The order of the low levels of C₃¹⁶⁺ (line, R = 0.3 bohr)

Two electrons move in the continuum around fixed nuclei: C(1), C(2) and C(3) lie on a line in that order, with spacing R, where R = 0.3. In atomic units Ĥ = h₁ + h₂ + 1/r₁₂, with h = −∇²/2 − 6/r_C(1) − 6/r_C(2) − 6/r_C(3). Energies omit the nuclear repulsion, 2·36/0.3 + 36/0.6 = 300. The point group is D∞h, of whose rotations about the z axis only multiples of 45° are used to sort the states. Levels are numbered 1¹Σg⁺, 2¹Σg⁺, … in each sector. How much of their order can be proved?

Bounds are rounded outwards (lower ones down, upper ones up). Gaps come from the printed numbers.

The states of h below −7.7 are counted by the eigenvalues above 1 of its Birman–Schwinger kernel. Expanding that in 1950 Sturmians, with a bound on the rest, shows that eigenvalue number 31 is at most 0.958, so there are only 30: 6×σg + 4×σu + 4×πu + 2×πg + 2×δg + δu + φu. Gaussian orbitals |i⟩ approximate those, and 3×σg + 2×σu + πg + 2×πu + δg more allow for correlation. Bounds on their residuals prove h ≥ Σ eᵢ|i⟩⟨i| − 7.7(1 − P), where P projects on all 43. These are the main ones used below, with their radius about the centre of charge, their mean inverse distance from each kind of centre (which shows where they sit) and their e:

orbital | √⟨r²⟩ | ⟨1/r_C(1)⟩ | ⟨1/r_C(2)⟩ | e
1σg | 0.251 | 3.73 | 6.31 | −58.388
1σu | 0.363 | 4.53 | 3.30 | −43.706
2σg | 0.449 | 3.47 | 4.12 | −29.124
1πu | 0.448 | 2.31 | 2.87 | −27.706
3σg | 0.62 | 2.09 | 2.06 | −21.104
1πg | 0.64 | 1.95 | 1.90 | −18.112
2σu | 0.81 | 1.77 | 1.63 | −17.487
1δg | 0.74 | 1.50 | 1.65 | −15.507
2πu | 0.95 | 1.30 | 1.51 | −14.068
4σg | 1.0 | 1.43 | 1.69 | −13.675

Without repulsion a configuration has its bare energy, the sum of its e. A state with an electron outside P is only known to lie above −58.388 − 7.7 = −66.088, a ceiling on every bound from these orbitals. Bazley's projection restores part of the repulsion: by Cauchy–Schwarz, 1/r₁₂ is at least the operator that is (Q r₁₂ Q)⁻¹ on a set Q of configurations and 0 elsewhere, so that replacement lowers every level. Here Q holds all 1849 products, and the true Ĥ in the same space gives upper bounds (24 s). Each gap is relative to the level's distance below the one-electron ion at −58.383.

level | leading configuration (uncertified) | its bare energy | lower | upper | gap
1¹Σg⁺ | (1σg)² over 99% | −58.388 − 58.388 = −116.776 | −112.987 | −112.731 | 0.47%
1³Σu⁺ | 1σg 1σu over 99% | −58.388 − 43.706 = −102.094 | −99.764 | −99.726 | 0.092%
1¹Σu⁺ | 1σg 1σu over 99% | −58.388 − 43.706 = −102.094 | −98.418 | −98.149 | 0.68%
1³Σg⁺ | 1σg 2σg over 99% | −58.388 − 29.124 = −87.512 | −85.150 | −85.100 | 0.19%
2¹Σg⁺ | (1σu)² 55% | −43.706 − 43.706 = −87.412 | −85.138 | −84.972 | 0.62%
1³Πu | 1σg 1πu over 99% | −58.388 − 27.706 = −86.094 | −83.839 | −83.798 | 0.16%
3¹Σg⁺ | 1σg 2σg 54% | −58.388 − 29.124 = −87.512 | −83.659 | −83.321 | 1.4%
1¹Πu | 1σg 1πu over 99% | −58.388 − 27.706 = −86.094 | −83.415 | −83.274 | 0.57%
2³Σg⁺ | 1σg 3σg over 99% | −58.388 − 21.104 = −79.492 | −77.685 | −77.652 | 0.17%
4¹Σg⁺ | 1σg 3σg 99% | −58.388 − 21.104 = −79.492 | −77.537 | −77.450 | 0.46%
1³Πg | 1σg 1πg over 99% | −58.388 − 18.112 = −76.500 | −74.748 | −74.699 | 0.30%
1¹Πg | 1σg 1πg 98% | −58.388 − 18.112 = −76.500 | −74.703 | −74.632 | 0.44%
2³Σu⁺ | 1σg 2σu over 99% | −58.388 − 17.487 = −75.875 | −74.426 | −74.397 | 0.18%
2¹Σu⁺ | 1σg 2σu 99% | −58.388 − 17.487 = −75.875 | −74.314 | −74.236 | 0.49%
1³Δg | 1σg 1δg over 99% | −58.388 − 15.507 = −73.895 | −72.383 | −72.335 | 0.34%
1¹Δg | 1σg 1δg over 99% | −58.388 − 15.507 = −73.895 | −72.366 | −72.306 | 0.43%
2³Πu | 1σg 2πu 99% | −58.388 − 14.068 = −72.456 | −71.165 | −71.134 | 0.24%
2¹Πu | 1σg 2πu 98% | −58.388 − 14.068 = −72.456 | −71.063 | −70.995 | 0.54%
3³Σu⁺ | 1σu 2σg over 99% | −43.706 − 29.124 = −72.830 | −70.841 | −70.789 | 0.42%
3³Σg⁺ | 1σg 4σg 99% | −58.388 − 13.675 = −72.063 | −70.816 | −70.777 | 0.31%
5¹Σg⁺ | 1σg 4σg 98% | −58.388 − 13.675 = −72.063 | −70.691 | −70.590 | 0.83%
3¹Σu⁺ | 1σu 2σg 96% | −43.706 − 29.124 = −72.830 | −69.725 | −69.459 | 2.4%

The same calculation puts every other level at −69.319 or above, so exactly 8·1 + 4·2 + 6·3 + 4·6 = 58 states lie lower, counting each level's spin and spatial degeneracy. The proved order is 1¹Σg⁺ < 1³Σu⁺ < 1¹Σu⁺ < {1³Σg⁺, 2¹Σg⁺} < 1³Πu < {3¹Σg⁺, 1¹Πu} < 2³Σg⁺ < 4¹Σg⁺ < {1³Πg, 1¹Πg} < 2³Σu⁺ < 2¹Σu⁺ < {1³Δg, 1¹Δg} < 2³Πu < 2¹Πu < {3³Σu⁺, 3³Σg⁺} < 5¹Σg⁺ < 3¹Σu⁺, with overlapping enclosures in braces. Repulsion puts 1³Πu below 3¹Σg⁺, although 1σg 1πu starts 1.418 above 1σg 2σg.

Separate Temple–Lehmann bounds with correlated Gaussians narrow 1¹Σg⁺ to [−112.7386899, −112.7386660], 1³Σu⁺ to [−99.7286315, −99.7285933], 1¹Σu⁺ to [−98.1584536, −98.1584034], 2¹Σg⁺ to [−84.9811, −84.9790], 3¹Σg⁺ to [−83.3406, −83.3380] and 4¹Σg⁺ to [−77.4635, −77.4587]. That sharpens the order to 1¹Σg⁺ < 1³Σu⁺ < 1¹Σu⁺ < 1³Σg⁺ < 2¹Σg⁺ < 1³Πu < {1¹Πu, 3¹Σg⁺} < 2³Σg⁺ < 4¹Σg⁺ < {1³Πg, 1¹Πg} < 2³Σu⁺ < 2¹Σu⁺ < {1³Δg, 1¹Δg} < 2³Πu < 2¹Πu < {3³Σu⁺, 3³Σg⁺} < 5¹Σg⁺ < 3¹Σu⁺.

Where one configuration makes up at least half of both a triplet and a singlet of the same symmetry, the best of these enclosures test Hund's rule. The means are those of the pure configuration in each spin:

configuration | levels | ⟨r₁₂⟩ | ⟨1/r₁₂⟩ | singlet − triplet | lower level
1σg 1σu | 1³Σu⁺, 1¹Σu⁺ | 0.483, 0.325 | 2.38, 4.03 | [1.5701397, 1.5702281] | triplet
1σg 2σg | 1³Σg⁺, 3¹Σg⁺ | 0.480, 0.447 | 2.43, 3.54 | [1.7594, 1.8120] | triplet
1σg 1πu | 1³Πu, 1¹Πu | 0.504, 0.446 | 2.32, 2.90 | [0.383, 0.565] | triplet
1σg 3σg | 2³Σg⁺, 4¹Σg⁺ | 0.628, 0.622 | 1.85, 2.06 | [0.1885, 0.2263] | triplet
1σg 1πg | 1³Πg, 1¹Πg | 0.643, 0.638 | 1.83, 1.95 | [−0.004, 0.116] | undecided
1σg 2σu | 2³Σu⁺, 2¹Σu⁺ | 0.795, 0.790 | 1.50, 1.68 | [0.083, 0.190] | triplet
1σg 1δg | 1³Δg, 1¹Δg | 0.732, 0.731 | 1.58, 1.62 | [−0.031, 0.077] | undecided
1σg 2πu | 2³Πu, 2¹Πu | 0.925, 0.917 | 1.34, 1.49 | [0.071, 0.170] | triplet
1σu 2σg | 3³Σu⁺, 3¹Σu⁺ | 0.626, 0.401 | 2.04, 3.53 | [1.064, 1.382] | triplet
1σg 4σg | 3³Σg⁺, 5¹Σg⁺ | 0.960, 0.956 | 1.30, 1.48 | [0.086, 0.226] | triplet